Three-spin clusters in a Heisenberg magnet on a graph of nine sites and eleven bonds

Site i has spin sᵢ and spin vector Sᵢ (ħ = 1). Enclose the lowest eigenvalue E₀ of
  (a) H = 3S₁·S₂ + 3S₁·S₃ − S₂·S₄ − S₃·S₄ + 3S₃·S₅ + S₄·S₆ − S₄·S₇ + S₅·S₇ + S₆·S₈ − S₇·S₈ − S₇·S₉, with all spins 1/2
  (b) H = 4S₁·S₂ + S₁·S₃ + S₂·S₄ + 4S₃·S₄ + 4S₃·S₅ + 4S₄·S₆ + 4S₄·S₇ + 2S₅·S₇ + 2S₆·S₈ + S₇·S₈ + 4S₇·S₉, with all spins 1/2

Bounds are rounded outwards (lower ones down, upper ones up). Percentages come from the rounded numbers as printed.

(a) Giving each term its own lowest eigenvalue, E₀ ≥ −41/4. On the doublets of three spins ½, the swaps 2Sᵢ·Sⱼ + ½ act as reflections in mirrors 60° apart. So a cluster with couplings u, v, w has the levels −(u + v + w)/4 ± R/2, with R² = u² + v² + w² − uv − uw − vw, and a quartet at (u + v + w)/4. Split H into these parts:
  −S₄·S₇ ≥ −1/4
  −S₇·S₈ ≥ −1/4
  −S₇·S₉ ≥ −1/4
  (8/3)S₁·S₂ + 2S₁·S₃ has R² = 64/9 + 4 − 16/3 = 52/9, minimum −7/6 − √13/3
  (1/3)S₁·S₂ − S₂·S₄ has R² = 1/9 + 1 + 1/3 = 13/9, minimum 1/6 − √13/6
  S₁·S₃ + (4/3)S₃·S₅ has R² = 1 + 16/9 − 4/3 = 13/9, minimum −7/12 − √13/6
  −S₃·S₄ + (1/3)S₃·S₅ has R² = 1 + 1/9 + 1/3 = 13/9, minimum 1/6 − √13/6
  (4/3)S₃·S₅ + S₅·S₇ has R² = 16/9 + 1 − 4/3 = 13/9, minimum −7/12 − √13/6
  S₄·S₆ + S₆·S₈ has R² = 1 + 1 − 1 = 1, minimum −1
The shared terms add up: 8/3 + 1/3 = 3 for S₁·S₂; 2 + 1 = 3 for S₁·S₃; 4/3 + 1/3 + 4/3 = 3 for S₃·S₅. So E₀ ≥ −15/4 − √13 ≥ −7.3556.

For an upper bound, take the state with
  S₆ and S₄ + S₈ (spin 1) coupled to spin 1/2 up, with scalar product −1 and ⟨S₄ᶻ⟩ = ⟨S₈ᶻ⟩ = 1/3, ⟨S₆ᶻ⟩ = −1/6
  the singlets S₁·S₂ = S₃·S₅ = −3/4
  S₇ᶻ = S₉ᶻ = 1/2
In a group of sites at its largest spin p, Sᵢ acts as sᵢ/p times the group's spin, and an inner bond gives sᵢsⱼ. The moments follow from a rule: if spins p and q are coupled to total spin S with Sᶻ = S, the first has the mean z component [S(S+1) + p(p+1) − q(q+1)]/(2S + 2). A bond between separate factors of the state gives ⟨Sᵢᶻ⟩⟨Sⱼᶻ⟩. This gives ⟨H⟩ = 3·(−3/4) + 3·(−3/4) − 1/2 − (1/3)·(1/2) − 1/2 − (1/2)·(1/3) − (1/2)·(1/2) = −73/12 ≤ −6.0833.

Hence −7.3556 ≤ E₀ ≤ −6.0833, a gap of 21% of the trial energy's depth below the spectrum's mean (at 0). Numerically (uncertified) E₀ ≈ −6.7743, so the upper bound has 54% of the slack.

(b) Term by term, E₀ ≥ −93/4. Split H into these parts:
  2S₁·S₂ + S₁·S₃ has R² = 4 + 1 − 2 = 3, minimum −3/4 − √3/2
  2S₁·S₂ + S₂·S₄ has R² = 3, minimum −3/4 − √3/2
  (7/2)S₃·S₄ + (7/2)S₃·S₅ has R² = 49/4 + 49/4 − 49/4 = 49/4, minimum −7/2
  (1/2)S₃·S₄ + (1/2)S₄·S₇ has R² = 1/4 + 1/4 − 1/4 = 1/4, minimum −1/2
  (1/2)S₃·S₅ + (1/2)S₅·S₇ has R² = 1/4, minimum −1/2
  2S₄·S₆ + 2S₄·S₇ has R² = 4 + 4 − 4 = 4, minimum −2
  2S₄·S₆ + 2S₆·S₈ has R² = 4, minimum −2
  (3/2)S₄·S₇ + (3/2)S₇·S₉ has R² = 9/4 + 9/4 − 9/4 = 9/4, minimum −3/2
  (3/2)S₅·S₇ + (3/2)S₇·S₉ has R² = 9/4, minimum −3/2
  S₇·S₈ + S₇·S₉ has R² = 1, minimum −1
Here 2 + 2 = 4 for S₁·S₂, S₄·S₆; 7/2 + 1/2 = 4 for S₃·S₄, S₃·S₅; 1/2 + 2 + 3/2 = 4 for S₄·S₇; 1/2 + 3/2 = 2 for S₅·S₇; 3/2 + 3/2 + 1 = 4 for S₇·S₉. So E₀ ≥ −14 − √3 ≥ −15.7321.

For an upper bound, take −2a + 4b + 2c + d, where a = (1,2)(3,4)(6,8)(7,9), b = (1,2)(3,5)(4,6)(7,9), c = (1,2)(3,5)(4,7)(6,8), d = (1,2)(3,4)(5,7)(6,9) are products of singlets (↑↓ − ↓↑)/√2, with the free spin up. Between two of them, Sᵢ·Sⱼ is −3/4 or 3/4 times the overlap if their bonds link i to j in an odd or even number of steps, and otherwise 0. So
  ⟨a|H|a⟩ = (3/4)(−4 − 4 − 2 − 4) = −21/2
  ⟨a|b⟩ = −1/4, ⟨a|H|b⟩ = (−3/16)(−4 − 4 − 4 − 4 − 2 − 4) = 33/8
  ⟨a|c⟩ = −1/4, ⟨a|H|c⟩ = (−3/16)(−4 − 4 − 4 − 4 − 2 − 2 − 4) = 9/2
  ⟨a|d⟩ = −1/4, ⟨a|H|d⟩ = (−3/16)(−4 − 4 − 2 − 2 − 1 − 4) = 51/16
  ⟨b|H|b⟩ = (3/4)(−4 − 4 − 4 − 4) = −12
  ⟨b|c⟩ = 1/4, ⟨b|H|c⟩ = (3/16)(−4 − 4 − 4 − 4 − 2 − 1 − 4) = −69/16
  ⟨b|d⟩ = 1/4, ⟨b|H|d⟩ = (3/16)(−4 − 4 − 4 − 4 − 4 − 2 − 4) = −39/8
  ⟨c|H|c⟩ = (3/4)(−4 − 4 − 4 − 2) = −21/2
  ⟨c|d⟩ = 1/4, ⟨c|H|d⟩ = (3/16)(−4 − 4 − 4 − 4 − 2 − 2) = −15/4
  ⟨d|H|d⟩ = (3/4)(−4 − 4 − 2) = −15/2
and ⟨H⟩ = [4·(−21/2) − 16·(33/8) − 8·(9/2) − 4·(51/16) + 16·(−12) + 16·(−69/16) + 8·(−39/8) + 4·(−21/2) + 4·(−15/4) − 15/2]/[4 − 16·(−1/4) − 8·(−1/4) − 4·(−1/4) + 16 + 16·(1/4) + 8·(1/4) + 4 + 4·(1/4) + 1] = −695/52 ≤ −13.3653.

Hence −15.7321 ≤ E₀ ≤ −13.3653, a gap of 18% of the trial energy's depth below the spectrum's mean (at 0). Numerically E₀ ≈ −13.8128, so the lower bound has 81% of the slack.